The second ²S level of Fe²³⁺, by projecting the repulsion

Fe²³⁺ has three electrons around a clamped point nucleus of charge Z = 26. In the continuum, H = Σᵢ(pᵢ²/2 − 26/rᵢ) + Σᵢ<ⱼ 1/rᵢⱼ hartree. The sector ²S has spin 1/2, L = 0 and even parity, with multiplets at E₁ ≤ E₂ ≤ …. Enclose E₂.

Bounds and ranges are rounded outwards (lower ends down, upper ends up), with the blocks' levels rounded down. The shares kept and each step's gap come from the printed numbers.

Without repulsion the orbitals lie at −338/n², and ²S begins with 1s²2s at −760.5; 1s²3s at −713.556; 1s²4s at −697.125. So E₂ ≥ −713.556. As Z → ∞ the second level becomes 1s²3s. The hydrogenic Slater integrals of 1s²3s, in units of Z, are F⁰ = 5/8 for 1s²; F⁰ = 815/8192, G⁰ = 189/32768 for 1s3s.

For a projector P on pair functions, Cauchy–Schwarz gives 1/r₁₂ ≥ P(P r₁₂ P)⁻¹P (Bazley). With a single function this replaces ⟨1/r₁₂⟩ by 1/⟨r₁₂⟩. At Z = 26 the three pairs of 1s²3s ²S are:
pair | number | ⟨1/r₁₂⟩ | ⟨r₁₂⟩ | share kept
1s² ¹S | 1 | F⁰ = 16.25 | 0.08413 | 73%
1s3s ³S | 3/2 | F⁰ − G⁰ = 2.437 | 0.5235 | 78%
1s3s ¹S | 1/2 | F⁰ + G⁰ = 2.737 | 0.5227 | 70%
Summed over pairs, that keeps 15.7 of a repulsion of 21.3.

Let P cover all pairs from 1s–3s, so that an electron outside this set feels no repulsion. Lower all omitted orbitals of each l to the first of them, written for instance ≥4s (Fox). This comparison Hamiltonian splits into blocks. The inner block, with all three in the set, has eight states, starting at −739.439 and −697.200. The others have infinitely degenerate levels. Here are the lowest few, one for each symmetry of the core, which is named by its largest component:
1s² ¹S + ≥4s: −663.656 − 338/16 ≥ −684.781
1s + ≥2p, ≥2p: −338.000 − 338/4 − 338/4 ≥ −507.000
No such block undercuts −697.200, so E₂ ≥ −697.200.

Next we add hydrogenic shells or compact orbitals r^(l+j) exp(−52r), j = 0, 1, …, whose one-electron levels are also replaced by lower bounds. Compact (1,1) means one s and one p in all. At each step E₂ lies above the lesser of the two block columns, and below full CI in the same orbitals, all verified in interval arithmetic. Gaps are relative to 20.983, the best CI energy's rise above −713.556, and times leave out the integrals and the other moves.
step | added | states | inner block's second level | lowest other block | CI | gap | seconds | other moves tried, and their gaps
1 | 1s–3s | 8 | −697.200 | ¹S + ≥4s at −684.781 | −692.201 | 24% | 0.03 | –
2 | compact (1,1) | 24 | −694.337 | ¹S + ≥4s at −682.087 | −692.261 | 9.9% | 0.01 | 4s: 22%
3 | compact (2,2,1) | 69 | −693.654 | ¹S + ≥4s at −681.584 | −692.329 | 6.3% | 0.02 | 4s: 8.2%
4 | compact (3,3,2,1) | 188 | −693.344 | ¹S + ≥4s at −681.425 | −692.372 | 4.6% | 0.05 | 4s: 4.8%; 2p: 6.3%
5 | compact (5,4,3,2) | 516 | −693.084 | ¹S + ≥4s at −681.343 | −692.442 | 3.1% | 0.06 | 4s: 3.3%; 2p: 4.6%
6 | compact (7,6,5,4,3) | 2050 | −692.900 | ¹S + ≥4s at −681.247 | −692.497 | 1.9% | 0.2 | 4s: 2.2%; 2p: 3.0%
7 | 4s | 2246 | −692.852 | ¹S + ≥5s at −673.642 | −692.563 | 1.4% | 0.2 | 2p: 1.9%
8 | 5s | 2464 | −692.842 | ¹S + ≥6s at −669.511 | −692.573 | 1.3% | 0.1 | 2p: 1.3%
9 | 2p | 2749 | −692.831 | ¹S + ≥6s at −669.511 | −692.573 | 1.2% | 0.2 | 6s: 1.2%
Thus −692.831 ≤ E₂ ≤ −692.573, from step 9.

These diagnostics are uncertified, and use unrounded values. The last CI state's repulsion of 20.7 comes mainly from the pair symmetries below. The fourth column is the share that the projection misses in each step's own CI state. The last is how far the second inner level, whichever state that then is, falls if this symmetry's repulsion is dropped.
symmetry | pairs | repulsion | missed at steps 1–9 | fall
¹S | 1.50 | 17.2 | 24%, 6.8%, 3.7%, 2.6%, 2.0%, 1.3%, 1.3%, 1.3%, 1.3% | 17.2
³S | 1.50 | 3.46 | 20%, 12%, 6.5%, 3.7%, 1.6%, 0.84%, 0.52%, 0.47%, 0.24% | 3.50
In all 0.23 is missed, 96% of it in ¹S pairs, against a last gap of 0.258. Traces aside, the CI state (in brackets, the inner block's) has 3.000 (3.000) s electrons, and in unscreened orbitals it includes 98.6% (98.5%) 1s²3s and 0.88% (0.83%) 1s²4s.

The ²S continuum starts at the lowest ¹S level of Fe²⁴⁺, which a separate calculation puts in [−659.91, −659.90]. So E₂ is bound by 32.66 to 32.94 hartree (888.7 to 896.4 eV). Step 9's other eigenvalues put E₁ in [−734.554, −734.313]. With the inner block's next level in place of its second, the lower bound on E₃ first clears −692.573 at step 1, with −684.781, and reaches −678.463 at step 9, which proves E₃ − E₂ ≥ 14.110.

Beyond first order, Δ = E₂ + (19/18)Z² − 0.81821Z lies in [−0.549, −0.290]. Projection and CI at other charges give:
Si¹¹⁺, Z = 14 (1s–6s + 25 compact): E₂ in [−195.869, −195.730], Δ in [−0.436, −0.296]
Ar¹⁵⁺, Z = 18 (1s–5s, 2p + 25 compact): E₂ in [−327.745, −327.564], Δ in [−0.473, −0.291]